A band-filling lower bound for the Hubbard model on the pyrochlore lattice at n = 1/4

Spin-½ electrons move on an infinite three-dimensional lattice with sites A, B, C and D in each cell. Each cell's bonds, with the far end's cell offset in brackets, are A–B, A–C, A–D, B–C, B–D, C–D, B–A(1,0,0), C–A(0,1,0), D–A(0,0,1), B–D(1,0,−1), B–C(1,−1,0), C–D(0,1,−1). Each site has six bonds.

  H = −Σ_bonds t T_ij + Σ_sites U d_i,

with T_ij = Σ_σ (c†_iσ c_jσ + h.c.), n_i = n_i↑ + n_i↓ and d_i = n_i↑ n_i↓. Here t = 1 and U = 8. There are n = 1/4 electrons per site, or 1 per cell, and e is the ground-state energy per site. How well does Pauli's principle for the Hubbard operators bound e?

Bounds are rounded outwards (lower ones down, upper ones up). Gaps come from the printed numbers.

All sites are equivalent, so a ground state averaged over lattice symmetries and spin rotations has ⟨n_iσ⟩ = 1/8. Split c_σ into ξ_σ = c_σ(1 − n_−σ) and η_σ = c_σ n_−σ. Their mean anticommutators are 7/8 and 1/8, with no cross term. On a site Σ_σ η†η = 2d and ξ†η = 0, so for any μ and λ, H − μN is a quadratic form in (ξ, η). Each level ε of the hopping matrix gives it the block [[ε − μ, ε − λ], [ε − λ, ε − μ + 4]]. Since 0 ≤ A†A ≤ {A, A†} for any sum A of these operators, the matching block of occupations lies between 0 and diag(7/8, 1/8). Its least energy f is the sum of the negative eigenvalues of that diagonal matrix times the form's block. They solve E² − τE + D = 0, with τ the product's trace and D its determinant. With both spins,
  e ≥ 0.25μ + 2 avg f(ε),
where avg is the mean over the levels.

At wave vector k the levels solve ε⁴ − (12 + 2 cos k₁ + 2 cos k₂ + 2 cos k₃ + 2 cos(k₁ − k₃) + 2 cos(k₁ − k₂) + 2 cos(k₂ − k₃))ε² + (16 + 8 cos k₁ + 8 cos k₂ + 8 cos k₃ + 8 cos(k₁ − k₃) + 8 cos(k₁ − k₂) + 8 cos(k₂ − k₃))ε − 8 cos k₁ − 8 cos k₂ − 8 cos k₃ − 8 cos(k₁ − k₃) − 8 cos(k₁ − k₂) − 8 cos(k₂ − k₃) = 0. Let w sum the products of t over the walks of j steps from A to each site. By j:
    1: 1 on B(−1,0,0), C(0,−1,0), D(0,0,−1), B, C, D. Σw² = 6.
    2: 6 on A; 2 on 6 sites; 1 on 18 sites. Σw² = 78.
    3: 13 on 6 sites; 12 on A; 4 on 18 sites; 2 on 6 sites; 1 on 42 sites. Σw² = 1512.
    4: 78 on A; 50 on 6 sites; 25 on 12 sites; 24 on 6 sites; 12 on 6 sites; 8 on 12 sites; 7 on 24 sites; 6 on 6 sites; 2 on 24 sites; 1 on 54 sites. Σw² = 35214.
    5: 300 on A; 252 on 6 sites; 126 on 12 sites; 120 on 6 sites; 80 on 6 sites; 56 on 12 sites; 48 on 24 sites; 41 on 6 sites; 20 on 6 sites; 18 on 12 sites; 16 on 6 sites; 10 on 24 sites; 9 on 24 sites; 8 on 6 sites; 4 on 18 sites; 2 on 66 sites; 1 on 42 sites. Σw² = 902496.
    6: 1512 on A; 1176 on 6 sites; 682 on 12 sites; 641 on 6 sites; 460 on 6 sites; 348 on 12 sites; 291 on 24 sites; 242 on 6 sites; 156 on 6 sites; 140 on 12 sites; 120 on 6 sites; 83 on 12 sites; 80 on 12 sites; 72 on 24 sites; 62 on 6 sites; 44 on 18 sites; 25 on 24 sites; 24 on 12 sites; 22 on 6 sites; 21 on 24 sites; 14 on 12 sites; 12 on 24 sites; 10 on 6 sites; 6 on 26 sites; 3 on 48 sites; 2 on 54 sites; 1 on 54 sites. Σw² = 24590208.
The moment M_j = avg ε^j is (−1)^j w at the start, and M_2j = Σw². These and longer walks give M_1 = 0, M_2 = 6, M_3 = −12, M_4 = 78, M_5 = −300, M_6 = 1512, M_7 = −7056 and M_8 = 35214.

A site's |t| add up to 6, so x = ε/6 lies in [−1, 1], and any polynomial p(x) ≤ f there gives a bound. It suffices that p ≤ 0, p ≤ τ and p² − τp + D ≥ 0, which exact root isolation confirms. The mean of x^j is M_j/6^j.
  μ = −4.3, λ = −6: τ = ε + 4.8, D = 0.065625ε − 217/6400, p = −1.092x² + 0.365x − 0.031, and −1.075 + 2(−0.031 − 1.092 × 1/6) gives e ≥ −1.5010.
  μ = −3.7, λ = −4.7: τ = ε + 4.2, D = 0.21875ε + 0.7, p = −3.104x⁴ + 0.084x³ + 0.578x² − 0.008x − 0.028, and −0.925 + 2(−0.028 + 0.578 × 1/6 + 0.084 × (−1/18) − 3.104 × 13/216) gives e ≥ −1.1713.
  μ = −3.9, λ = −4.7: τ = ε + 4.4, D = 0.2625ε + 0.95375, p = −1.564x⁶ + 1.651x⁵ − 0.1x⁴ − 0.338x³ + 0.067x² + 0.017x − 0.005, and −0.975 + 2(−0.005 + 0.067 × 1/6 − 0.338 × (−1/18) − 0.1 × 13/216 + 1.651 × (−25/648) − 1.564 × 7/216) gives e ≥ −1.1660.
For the last, with each entry rounded from its exact value:
ε | τ | D | roots | f | p
−6 | −1.600 | −0.621 | −1.923, 0.323 | −1.923 | −2.932
−4.5 | −0.100 | −0.228 | −0.530, 0.430 | −0.530 | −0.539
−3 | 1.400 | 0.166 | 0.131, 1.269 | 0 | −0.037
−1.5 | 2.900 | 0.560 | 0.208, 2.692 | 0 | −0.002
0 | 4.400 | 0.954 | 0.229, 4.171 | 0 | −0.005
1.5 | 5.900 | 1.348 | 0.238, 5.662 | 0 | −0.001
3 | 7.400 | 1.741 | 0.243, 7.157 | 0 | −0.001
4.5 | 8.900 | 2.135 | 0.247, 8.653 | 0 | −0.015
6 | 10.400 | 2.529 | 0.249, 10.151 | 0 | −0.272

Upper bounds come from trial states. Uncorrelated sites, filled at random so as to minimize just the on-site terms, have energy 0. A Hartree–Fock state with no appreciable local spins and about equal densities on all sites gives e ≤ −1.0006. Separate rods holding 17/24 of the bonds, in matrix-product states of bond dimension 50, give e ≤ −0.8641. A gap is the distance from a lower bound to −1.0006, relative to the energy 1.0006 gained over the uncorrelated sites.

Higher degrees use longer walks:
highest degree allowed | μ | λ | lower bound | gap | seconds
2 | −4.3 | −6 | −1.5010 | 50% | 0.3
4 | −3.7 | −4.7 | −1.1713 | 17% | 0.2
6 | −3.9 | −4.7 | −1.1660 | 17% | 0.2
8 | −3.61 | −4.5 | −1.1364 | 14% | 0.3
12 | −3.62 | −4.33 | −1.1217 | 12% | 0.5
16 | −3.65 | −4.28 | −1.1174 | 12% | 0.9
24 | −3.66 | −4.23 | −1.1146 | 11% | 1

Bounding the two parts of H separately gives −1.1339 for the free band (at degree 24) and 0 for the on-site term, a gap of 13%. With λ = μ, so that no multiple of ξ†η = 0 is added to H − μ Σ c†c, degree 24 gives −1.1250 in place of −1.1146.

Anderson's bound instead spreads one cell of H − μN over equivalent terms of an operator h on the sites A001 B001 C001 D001 D010 A011, numbered from 1, and takes its lowest level over all particle numbers. Sites are named by position, so B100 is site B of cell (1,0,0). The best weights, at μ = −5.11, round to
  h = −1.1(T_12 + T_14 + T_24)/3 − 6.24(T_13 + T_23 + T_34)/3 − 4.48(T_35 + T_36)/2 − 0.18 T_56 + 11.16(d_1 + d_2 + d_4)/3 + 14.67 d_3 + 6.17(d_5 + d_6)/2 + 7.02(n_1 + n_2 + n_4)/3 + 9.41 n_3 + 4.01(n_5 + n_6)/2.
With 0, 1, 2, … electrons the lowest levels are about 0.00, −0.602, −0.600, 1.49, 3.75, 7.03, 11.07, 16.04, 21.20, 27.51, 33.82, 47.65, 72.88. The proved minimum gives e ≥ [−0.6019 − 5.11]/4 ≥ −1.4280. A separate certificate, not shown, has less rounded coefficients, and its own minimum over all particle numbers gives −1.4277.
Below, n varies, and new upper bounds are from mean-field states.
n | separate parts | degree 24 | cluster | upper bound
1/4 | −1.1339 | −1.1146 | −1.4277 | −1.0006
1/2 | −1.9027 | −1.6992 | −2.0032 | −1.3940
3/4 | −2.1364 | −1.5826 | −1.8063 | −1.0771
1 | −2.0004 | −1.0079 | −0.9529 | −0.4841
The cluster beats the degree-24 bound at n = 1.

Result: −1.1146 ≤ e ≤ −1.0006, a gap of 11%. The lower bound comes from band filling at degree 24, by a separate certificate that is not shown.